LiH³⁺ at a bond length of 1.5 in a magnetic field of 8, m = −1: a lower bound from the local energy, built term by term

An electron moves around two fixed nuclei on the z axis: A, of charge 3, at z = −0.75, and B, of charge 1, at z = 0.75. Its distances are a from A, b from B and ρ from the axis. A magnetic field of strength 8 is parallel to z. In the symmetric gauge, and with spin left out, it adds 8²/8 times the squared distance from the axis, and 8/2 times the angular momentum about it. E is the lowest level with angular momentum −1 about the z axis. In atomic units, without the constant Coulomb energy between A and B,
  H = −∇²/2 + V, with V = −3/a − 1/b − 4 + 8ρ².
A large variational calculation gives E ≈ −0.60873 (computed), and the continuum for this symmetry starts at 4. The task is to prove a lower bound without a basis set.

Use the prolate spheroidal coordinates λ = 2(a + b)/3 and μ = 2(a − b)/3, and let p = λ² − μ², so that λ ≥ 1, −1 ≤ μ ≤ 1 and V = 9(1 − μ²)(λ² − 1)/2 − 4 − 16λ/(3p) + 8μ/(3p). The lowest state is unique and has no nodes beyond those that its symmetry forces, so it is χ times a function of λ and μ, where χ = x − iy. As ∇²χ = 0, ∇²(χf) = χΔf, where Δf = ∇²f + 2∇χ·∇f/χ. Then
  |∇λ|² = 16(λ² − 1)/(9p), |∇μ|² = 16(1 − μ²)/(9p), ∇λ·∇μ = 0, Δλ = 64λ/(9p), Δμ = −64μ/(9p).

The local energy of φ = χ exp(−S) is
  W = Hφ/φ = V + ΔS/2 − |∇S|²/2.
For any state ψ of this form, integration by parts gives ⟨ψ|H − W|ψ⟩ = ∫|∇ψ − ψ∇φ/φ|²/2 ≥ 0, so E ≥ inf W (Barta's inequality). Here S must be finite inside the region. It may have cusps, but no kink across a surface, which would add a delta function to W. W is concave in the coefficients of S, so optimizing them is a convex problem with one constraint for each configuration, and only a few constraints are active. Adding a multiple of f to S changes W at the rate Δf/2 − ∇S·∇f. It can raise the best bound by at most its coefficient times the sum of these rates, weighted by the active constraints' Lagrange multipliers. Limits are for ε → 0⁺. Where W diverges, the constraint is that its leading coefficient is not negative, and the rates are those of that coefficient. The rates use the printed coefficients. Multipliers and optimized values are only computed. The multipliers add up to 1, apart from those where W diverges, and negligible ones are left out. “Proved” means that W ≥ the bound, with its denominators cleared, was verified rigorously for all configurations by Bernstein subdivision. Proved bounds are rounded down, and the gaps and their percentages come from the bounds and E as printed.

Start with S = αλ + βμ, for which
  W = −8α²(λ² − 1)/(9p) − 8β²(1 − μ²)/(9p) + 9(1 − μ²)(λ² − 1)/2 − 4 + 16(2α − 3)λ/(9p) + 8(3 − 4β)μ/(9p).
With β = 0.75 and α = 1.5, E ≥ −6 is proved, which leaves a gap of 5.4 to the computed E.
At the optimum, the active constraints are:
  (1) λ = 2, μ = −1 (on the axis, 0.75 from A): W = −8α²/9 + 64α/27 + 32β/27 − 76/9, multiplier 0.63
  (2) λ = 2, μ = 1 (on the axis, 0.75 from B): W = −8α²/9 + 64α/27 − 32β/27 − 20/3, multiplier 0.37
  (3) λ = 1 + ε, μ = 1 (at B): εW → 16α/9 − 16β/9 − 4/3, multiplier 0.17
Constraint (1) lies on μ = −1, where
  W = −8α²/9 − 4 + 8(4β − 3)/(9(λ² − 1)) + 16(2α − 3)λ/(9(λ² − 1)).

Each new term comes from a scan of simple ones, with constants sized from the variational wave function. Every candidate in turn is added, with all the coefficients roughly optimized, and one is picked by how much of the gap it closes, with a penalty for a long Δf. The other candidates shown are sampled afterwards, favouring those that gain, but leaving out any that beat it or nearly tie. Pairs of the candidates shown are tried too, though some may be skipped. A pair is kept only if it looks clearly better than those tried that include the term picked and have no tiny coefficient. The search also tries dropping a term that it added earlier, or changing any constant in it. These tries are reported only when they are adopted.

Round 1. About 70 candidates are tried for a term γf, including these:
  f = 1/λ, Δf = −32(1/λ³ + 1/λ)/(9p).
  f = μ²/λ, Δf = 32(1/λ − μ²/λ³ − 6μ²/λ)/(9p).
  f = (1 − μ²)(λ² − 1), Δf = 128/9.
  f = μ²(1 − μ²)(λ² − 1), Δf = −32(1 − λ² − 10μ² + 6λ²μ² + 13μ⁴ − 9λ²μ⁴)/(9p).
With all the coefficients optimized again:
  f | rates at (1), (2), (3) | weighted sum | best γ | bound
  1/λ | 0.30, 0.30, −1.8 | −0.006 | no gain (meaning under about 1% of what is left to gain)
  μ²/λ | −0.89, −0.89, −5.3 | −1.8 | −0.25 | −5.8
  (1 − μ²)(λ² − 1) | 7.1, 7.1, 0 | 7.1 | 0.77 | −1.3
  μ²(1 − μ²)(λ² − 1) | 7.1, 7.1, 0 | 7.1 | 0.63 | −3.2
Keep (1 − μ²)(λ² − 1), so that S = αλ + βμ + γ(1 − μ²)(λ² − 1).
With γ = 0.77, β = 0.75 and α = 1.5, E ≥ −1.34 is proved, which leaves a gap of 0.73.
At the optimum, the active constraints are:
  (1) λ = 1.56, μ = −0.74 (0.62 from A): multiplier 1
  (2) λ = 1 + ε, μ = 1 (at B): εW → 16α/9 − 16β/9 − 4/3, multiplier 0.26
  (3) λ = 1, μ = ε − 1 (at A): εW → 16α/9 + 16β/9 − 4, multiplier 0.052

Round 2. About 60 candidates are tried for a term δf, including these:
  f = μ²/(0.5 + μ²), Δf = 64(1 − 11μ² − 2μ⁴)/(9(1 + 2μ²)³(λ² − μ²)).
  f = μ², Δf = 32(1 − 5μ²)/(9p).
  f = μ/(2 + λ), Δf = (−64μ/(2 + λ) − 64λμ/(2 + λ)² + 32μ(λ² − 1)/(2 + λ)³)/(9p).
  f = μ³, Δf = 32(μ − 3μ³)/(3p).
With all the coefficients optimized again:
  f | rates at (1), (2), (3) | weighted sum | best δ | bound
  μ²/(0.5 + μ²) | −0.47, −0.79, −0.79 | −0.72 | −0.37 | −1.11
  μ² | −0.13, −3.6, −3.6 | −1.3 | −0.11 | −1.27
  μ/(2 + λ) | 0.052, −0.79, 0.79 | −0.11 | −1.8 | −1.20
  μ³ | −0.32, −5.3, 5.3 | −1.4 | −0.17 | −1.14
Keep μ²/(0.5 + μ²), so that S = αλ + βμ + γ(1 − μ²)(λ² − 1) + δμ²/(0.5 + μ²).
With δ = −0.37, γ = 0.78, β = 0.75 and α = 1.34, E ≥ −1.12 is proved, which leaves a gap of 0.51.
At the optimum, the active constraints are:
  (1) λ = 1.54, μ = −0.7 (0.63 from A): multiplier 0.85
  (2) λ = 1.23, μ = −0.1 (0.85 from A): multiplier 0.15
  (3) λ = 1, μ = ε − 1 (at A): εW → 16α/9 + 16β/9 − 64δ/81 − 4, multiplier 0.064
  (4) λ = 1 + ε, μ = 1 (at B): εW → 16α/9 − 16β/9 − 64δ/81 − 4/3, multiplier 0.044

Round 3. About 60 candidates are tried for a term ηf, including these:
  f = μ²/(0.1 + μ²), Δf = (32(1 − 5μ²)/(0.1 + μ²) + 32(9μ⁴ − 5μ²)/(0.1 + μ²)² + 128(μ⁴ − μ⁶)/(0.1 + μ²)³)/(9p).
  f = 1/λ.
  f = (1 − μ²)(λ² − 1)/(2 + λ), Δf = (128(λ² − μ²)/(2 + λ) + 128(λ − λ³ − λμ² + λ³μ²)/(2 + λ)² + 32(1 − 2λ² − μ² + λ⁴ + 2λ²μ² − λ⁴μ²)/(2 + λ)³)/(9p).
  f = (1 − μ²)(λ² − 1)/(5 + λ)², Δf = (128(λ² − μ²)/(5 + λ)² + 256(λ − λ³ − λμ² + λ³μ²)/(5 + λ)³ + 96(1 − 2λ² − μ² + λ⁴ + 2λ²μ² − λ⁴μ²)/(5 + λ)⁴)/(9p).
  f = μ²/(5 + λ), Δf = (32(1 − 5μ²)/(5 + λ) − 64λμ²/(5 + λ)² + 32μ²(λ² − 1)/(5 + λ)³)/(9p).
  f = (1 − μ²)(λ² − 1)/(3 + λ²), Δf = (128(λ² − μ²)/(3 + λ²) − 32(1 − 10λ² − μ² + 9λ⁴ + 10λ²μ² − 9λ⁴μ²)/(3 + λ²)² + 128(λ² − 2λ⁴ − λ²μ² + λ⁶ + 2λ⁴μ² − λ⁶μ²)/(3 + λ²)³)/(9p).
With all the coefficients optimized again:
  f | rates at (1), (2), (3), (4) | weighted sum | best η | bound
  μ²/(0.1 + μ²) | −0.37, 7.6, −0.29, −0.29 | 0.79 | 0.019 | −1.11
  1/λ | 0.53, −0.30, −1.8, −1.8 | 0.21 | 0.14 | −1.09
  (1 − μ²)(λ² − 1)/(2 + λ) | −0.24, 0.50, 0, 0 | −0.13 | −1.3 | −1.02
  (1 − μ²)(λ² − 1)/(5 + λ)² | −0.021, 0.041, 0, 0 | −0.012 | −14 | −1.02
  μ²/(5 + λ) | 0.057, 0.22, −0.64, −0.64 | 0.012 | no gain
  (1 − μ²)(λ² − 1)/(3 + λ²) | −0.24, 0.26, 0, 0 | −0.17 | −1.2 | −1.01
Keep (1 − μ²)(λ² − 1)/(3 + λ²), so that S = αλ + βμ + γ(1 − μ²)(λ² − 1) + δμ²/(0.5 + μ²) + η(1 − μ²)(λ² − 1)/(3 + λ²).
With η = −1.2, δ = −0.24, γ = 0.96, β = 0.76 and α = 1.41, E ≥ −1.03 is proved, which leaves a gap of 0.42.
At the optimum, the active constraints are:
  (1) λ = 1.62, μ = −0.74 (0.66 from A): multiplier 0.839
  (2) λ = 1, μ = −0.05 (between A and B, 0.71 from A): multiplier 0.12
  (3) λ = 2.2, μ = −0.6 (1.2 from A): multiplier 0.03
  (4) λ = 1.05, μ = 1 (on the axis, 0.038 from B): multiplier 0.006
  (5) λ = 1.05, μ = −1 (on the axis, 0.038 from A): multiplier 0.005
Constraint (2) lies on λ = 1, where
  W = 64γ/9 + 16η/9 − 4 + 16(2α − 3)/(9(1 − μ²)) + 8(3 − 4β)μ/(9(1 − μ²)) − 64δμ²/(9(1 − μ²)(0.5 + μ²)) + 64δμ⁴/(9(1 − μ²)(0.5 + μ²)²) + 16δ/(9(0.5 + μ²)) − 80δμ²/(9(0.5 + μ²)²) + 64δμ⁴/(9(0.5 + μ²)³) − 8(β + 2δμ/(0.5 + μ²) − 2δμ³/(0.5 + μ²)²)²/9.

Round 4. About 50 candidates are tried for a term ζf, including these:
  f = μ⁴, Δf = 64(3μ² − 7μ⁴)/(9p).
  f = ln(0.5 + λ² − μ²), Δf = (64(λ² − μ² − λ⁴ + μ⁴)/(0.5 + λ² − μ²)² − 32(2 − 5λ² − 5μ²)/(0.5 + λ² − μ²))/(9p).
  f = λμ, Δf = 0.
  f = μ².
  f = μ/(5 + λ), Δf = (−64μ/(5 + λ) − 64λμ/(5 + λ)² + 32μ(λ² − 1)/(5 + λ)³)/(9p).
  f = ln(λ² + μ²), Δf = 32(2 + 3λ² + 3μ²)/(9(λ² + μ²)²).
With all the coefficients optimized again:
  f | rates at (1), (2), (3), (4), (5) | weighted sum | best ζ | bound
  μ⁴ | 0.92, 0.027, 1.2, −140, −140 | −0.73 | no gain
  ln(0.5 + λ² − μ²) | −1.7, 3.5, −4.2, 230, 230 | 1.4 | 0.016 | −1.00
  λμ | 0.97, −1.4, 0.95, −2.5, 2.5 | 0.67 | 0.22 | −0.92
  μ² | 0.069, 1.9, 1.1, −69, −69 | −0.44 | −0.044 | −1.00
  μ/(5 + λ) | 0.015, −0.20, −0.15, −6.7, 6.7 | −0.023 | −7.0 | −0.93
  ln(λ² + μ²) | −1.16, 9.00, −3.59, 0.837, 0.837 | 0.0083 | no gain
Keep λμ, so that S = αλ + βμ + γ(1 − μ²)(λ² − 1) + δμ²/(0.5 + μ²) + η(1 − μ²)(λ² − 1)/(3 + λ²) + ζλμ.
With ζ = 0.2, η = −1.2, δ = −0.22, γ = 0.95, β = 0.66 and α = 1.493, E ≥ −0.94 is proved, which leaves a gap of 0.33.
At the optimum, the active constraints are:
  (1) λ = 1.58, μ = −0.71 (0.65 from A): multiplier 0.75
  (2) λ = 1, μ = −0.1 (between A and B, 0.68 from A): multiplier 0.11
  (3) λ = 1.7, μ = 1 (on the axis, 0.53 from B): multiplier 0.09
  (4) λ = 2.1, μ = −0.5 (1.2 from A): multiplier 0.05
  (5) λ = 1, μ = ε − 1 (at A): εW → 16α/9 + 16β/9 − 64δ/81 − 4, multiplier 0.17
Constraint (3) lies on μ = 1, where
  W = 64γ/9 − 4 − 8(α + ζ)²/9 + 64η/(9(3 + λ²)) − 8(36β + 16δ − 27)/(81(λ² − 1)) + 16(2α − 3)λ/(9(λ² − 1)).

Round 5. About 50 candidates are tried for a term κf, including these:
  f = μ²/(1 + μ²), Δf = 32(1 − 8μ² − μ⁴)/(9(1 + μ²)³(λ² − μ²)).
  f = λμ³, Δf = 32λ(3μ − 7μ³)/(9p).
  f = μ²/(0.1 + μ²).
One more from the sample is left out, because its weighted sum of rates is unreliable.
With all the coefficients optimized again:
  f | rates at (1), (2), (3), (4), (5) | weighted sum | best κ | bound
  μ²/(1 + μ²) | −0.12, 1.9, −0.94, 0.58, −0.89 | −0.088 | −0.35 | −0.91
  λμ³ | −1.1, −0.58, −9.4, −1.8, 3.6 | −1.2 | −0.11 | −0.84
  μ²/(0.1 + μ²) | −0.31, 12, −0.31, 0.20, −0.29 | 1.0 | 0.028 | −0.91
Keep λμ³, so that S = αλ + βμ + γ(1 − μ²)(λ² − 1) + δμ²/(0.5 + μ²) + η(1 − μ²)(λ² − 1)/(3 + λ²) + ζλμ + κλμ³.
With κ = −0.1, ζ = 0.28, η = −1, δ = −0.13, γ = 0.9, β = 0.87 and α = 1.56, E ≥ −0.85 is proved, which leaves a gap of 0.24.
At the optimum, the active constraints are:
  (1) λ = 1.65, μ = −0.67 (0.74 from A): multiplier 0.68
  (2) λ = 1.05, μ = 0 (in the midplane): multiplier 0.12
  (3) λ = 1.55, μ = 0.89 (0.50 from B): multiplier 0.11
  (4) λ = 1.25, μ = −1 (on the axis, 0.19 from A): multiplier 0.09

Round 6. Try other constants in the term μ²/(0.5 + μ²), written as μ²/(k + μ²):
  k = 0.1: −0.910
  k = 0.2: −0.885
  k = 1: −0.818
  k = 3: −0.798
Keep k = 3, so that S = αλ + βμ + γ(1 − μ²)(λ² − 1) + δμ²/(3 + μ²) + η(1 − μ²)(λ² − 1)/(3 + λ²) + ζλμ + κλμ³.
With κ = −0.12, ζ = 0.36, η = −1.3, δ = −0.7, γ = 0.93, β = 0.71 and α = 1.6, E ≥ −0.803 is proved, which leaves a gap of 0.19.
At the optimum, the active constraints are:
  (1) λ = 1.61, μ = −0.66 (0.71 from A): multiplier 0.73
  (2) λ = 1, μ = −0.02 (between A and B, 0.74 from A): multiplier 0.13
  (3) λ = 1.3, μ = −1 (on the axis, 0.23 from A): multiplier 0.08
  (4) λ = 1.89, μ = 0.82 (0.80 from B): multiplier 0.06

Round 7. About 45 candidates are tried for a term νf, including these:
  f = μ²/(5 + λ).
  f = μ³.
  f = ln(0.1 + μ²), Δf = (32(1 − 5μ²)/(0.1 + μ²) + 64(μ⁴ − μ²)/(0.1 + μ²)²)/(9p).
  f = μ⁴.
With all the coefficients optimized again:
  f | rates at (1), (2), (3), (4) | weighted sum | best ν | bound
  μ²/(5 + λ) | 0.119, 0.309, −1.74, −0.0612 | −0.016 | −1.8 | −0.785
  μ³ | −1.16, −0.109, 15.5, −0.557 | 0.35 | 0.27 | −0.747
  ln(0.1 + μ²) | −0.087, 18, −9.4, −1.3 | 1.4 | 0.013 | −0.786
  μ⁴ | 1.4, 0.0043, −21, −0.34 | −0.68 | −0.051 | −0.779
Keep μ³, so that S = αλ + βμ + γ(1 − μ²)(λ² − 1) + δμ²/(3 + μ²) + η(1 − μ²)(λ² − 1)/(3 + λ²) + ζλμ + κλμ³ + νμ³.
With ν = 0.27, κ = −0.34, ζ = 0.45, η = −1.04, δ = −0.4, γ = 0.94, β = 0.724 and α = 1.473, E ≥ −0.749 is proved, which leaves a gap of 0.14.

In all, S = 1.473λ + 0.724μ + 0.94(1 − μ²)(λ² − 1) − 0.4μ²/(3 + μ²) − 1.04(1 − μ²)(λ² − 1)/(3 + λ²) + 0.45λμ − 0.34λμ³ + 0.27μ³
gives E ≥ −0.749. The gap is 2.6% of the first one, and 3.0% of the binding energy. Optimized, all the terms give −0.747, and leaving out one that was added earlier would give:
  without (1 − μ²)(λ² − 1): −4.1
  without μ²/(3 + μ²): −0.85
  without (1 − μ²)(λ² − 1)/(3 + λ²): −0.91
  without λμ: −0.89
  without λμ³: −0.86